A wire network of four cells at flux 1/8 per square

· 1 1 1 1
· 1 1 1 ·
2 3 4 · ·

Equal digits mark the unit squares of one cell, and thin wires follow the cells' outlines. With f = 1/8 flux quanta per square, bound the lowest eigenvalue λ of (−i d/ds − a)², where a is the vector potential along a wire and junctions are Kirchhoff. In a superconductor, λ sets the Little–Parks shift of Tc.

Bounds are rounded outwards (lower ones down, upper ones up). Percentages come from the printed bounds.

From the picture's lower left corner, the junctions are at A(1, 1), B(2, 1), C(3, 1), D(1, 0), E(2, 0). A ring of length P whose flux is δ from an integer costs at least (2πδ/P)². Share out each wire's kinetic energy among rings:

cells enclosed | wires | P | flux | level | share | share×level ≥
1 | AB AC BC | 12 | 7/8 | π²/2304 | 1/4 | 0.00107
2 | AD AD′ | 4 | 1/8 | π²/256 | 1/4 | 0.00963
3 | AB AD BE DE | 4 | 1/8 | π²/256 | 1/4 | 0.00963
4 | BC BE CE | 4 | 1/8 | π²/256 | 1/4 | 0.00963
1, 2, 3, 4 | AC AD′ CE DE | 16 | 5/4 | π²/1024 | 3/4 | 0.00722

No wire's shares may exceed 1 in all, and each wire collects share×level from every ring through it. The phase θ is for later.

wire | cells beside it | ℓ | θ = 2πf∫x dy | share used | cost per probability
AB | 1, 3 | 1 | 0 | 1/2 | 0.00107 + 0.00963 = 0.01070
AC | 1 | 10 | −7π/4 | 1 | 0.00107 + 0.00722 = 0.00829
AD | 2, 3 | 1 | −π/4 | 1/2 | 0.00963 + 0.00963 = 0.01926
AD′ | 2 | 3 | 0 | 1 | 0.00963 + 0.00722 = 0.01685
BC | 1, 4 | 1 | 0 | 1/2 | 0.00107 + 0.00963 = 0.01070
BE | 3, 4 | 1 | −π/2 | 1/2 | 0.00963 + 0.00963 = 0.01926
CE | 4 | 2 | −3π/4 | 1 | 0.00963 + 0.00722 = 0.01685
DE | 3 | 1 | 0 | 1 | 0.00963 + 0.00722 = 0.01685

The cheapest wire bounds the whole, so λ ≥ 0.00829, set by AC. From above, London's trial state has constant modulus. If its phase winds (1, 0, 0, 0) times around the cells, its loop currents 2πj obey Kirchhoff's equations, with lengths as resistances and winding − flux as the source:

12j₁ − j₃ − j₄ = 1 − 7/8
4j₂ − j₃ = −1/8
−j₁ − j₂ + 4j₃ − j₄ = −1/8
−j₁ − j₃ + 4j₄ = −1/8

Thus j ≈ (0.00237, −0.04443, −0.05273, −0.04384), and Σj×(right side) ≈ 0.01792. Times 4π², over the total length 20, this gives λ ≤ 0.03538. The windings (0, 0, 0, 0) give the next-lowest value, 0.2007.

Solving on each wire gives an exact count. The levels below k² number Σ⌊kℓ/π⌋ plus the negative pivots of the Hermitian matrix with diagonal Σ cot kℓ and off-diagonals −Σexp(iθ)/sin kℓ.

Here every kℓ is below π, so only the pivots count.

k | pivots, A to E | count
0.1706 | 13.3, 14.8, 5.80, 7.83, 0.0024 | 0
0.1707 | 13.2, 14.8, 5.79, 7.83, −0.0039 | 1

The count gives 0.029104 ≤ λ ≤ 0.029139. The rings reach 28% of that upper bound, and London's exceeds it by 21%.

The three methods at this and other fields:

flux f | rings' bound, best shares | λ | London's bound | windings
1/20 | 0.0168 | 0.0301 to 0.0302 | 0.0322 | (0, 0, 0, 0)
1/10 | 0.0158 | 0.0295 to 0.0296 | 0.0312 | (1, 0, 0, 0)
1/8 | 0.00879 | 0.029104 to 0.029139 | 0.0354 | (1, 0, 0, 0)
1/5 | 0.0389 | 0.0734 to 0.0735 | 0.125 | (2, 0, 0, 0)
3/10 | 0.0322 | 0.0668 to 0.0669 | 0.223 | (2, 0, 0, 0)
2/5 | 0.0301 | 0.0707 to 0.0708 | 0.259 | (3, 0, 1, 0)
1/2 | 0.0667 | 0.0782 to 0.0783 | 0.320 | (4, 0, 1, 0)